Bounds at every coupling for a Coulomb-plus-quadratic potential in five dimensions

A particle in five dimensions has H = −∇² + V with V = −2/r + gr² (ħ²/2m = 1). E₀ is its lowest energy with angular momentum ℓ = 1. Enclose E₀ for every g > 0 between two values of a single function.

Bounds are rounded outwards (lower ones down, upper ones up). Percentage gaps come from the rounded numbers as printed.

Writing ψ = rYf(r), with Y a spherical harmonic, makes f a radial function in 7 dimensions, with ∇²f = f″ + 6f′/r and weight r⁶.

With s = 1/⟨1/r⟩, the square ‖f′ + af‖² ≥ 0 at the best a puts the kinetic energy at or above 9/s², and ⟨r²⟩ ≥ s². So E₀ ≥ ε(g), the minimum of Φ(s) = gs² − 2/s + 9/s². Setting Φ′ = 0 gives
  g = 9/s⁴ − 1/s³ and ε = 18/s² − 3/s
which is the global minimum, as Φ(t) − ε = (t − s)²[9/s² + g(t² + 2st)]/t².

The state f = e^(−ar) with a = 3/s saturates the first inequality, but has ⟨r²⟩ = 14/a² = 14s²/9. So ε(g) ≤ E₀ ≤ ε(14g/9), and as g → ∞ the ratio of the bounds tends to (14/9)^(1/2) ≈ 1.25. At g = 1/10, 1 and 10, Φ is least near s = 2.805, 1.647 and 0.9473, and at 14/9 times those couplings near 2.539, 1.483 and 0.8508.

At three couplings, the last bounds on E₀ and their gap as a share of the kinetic energy are
g | lower | upper | numerical (uncertified) | kinetic energy (uncertified) | gap
1/10 | 1.21 | 1.62 | 1.50 | 1.31 | 31%
1 | 4.81 | 6.17 | 5.76 | 3.83 | 36%
10 | 16.8 | 21.4 | 20.0 | 11.6 | 40%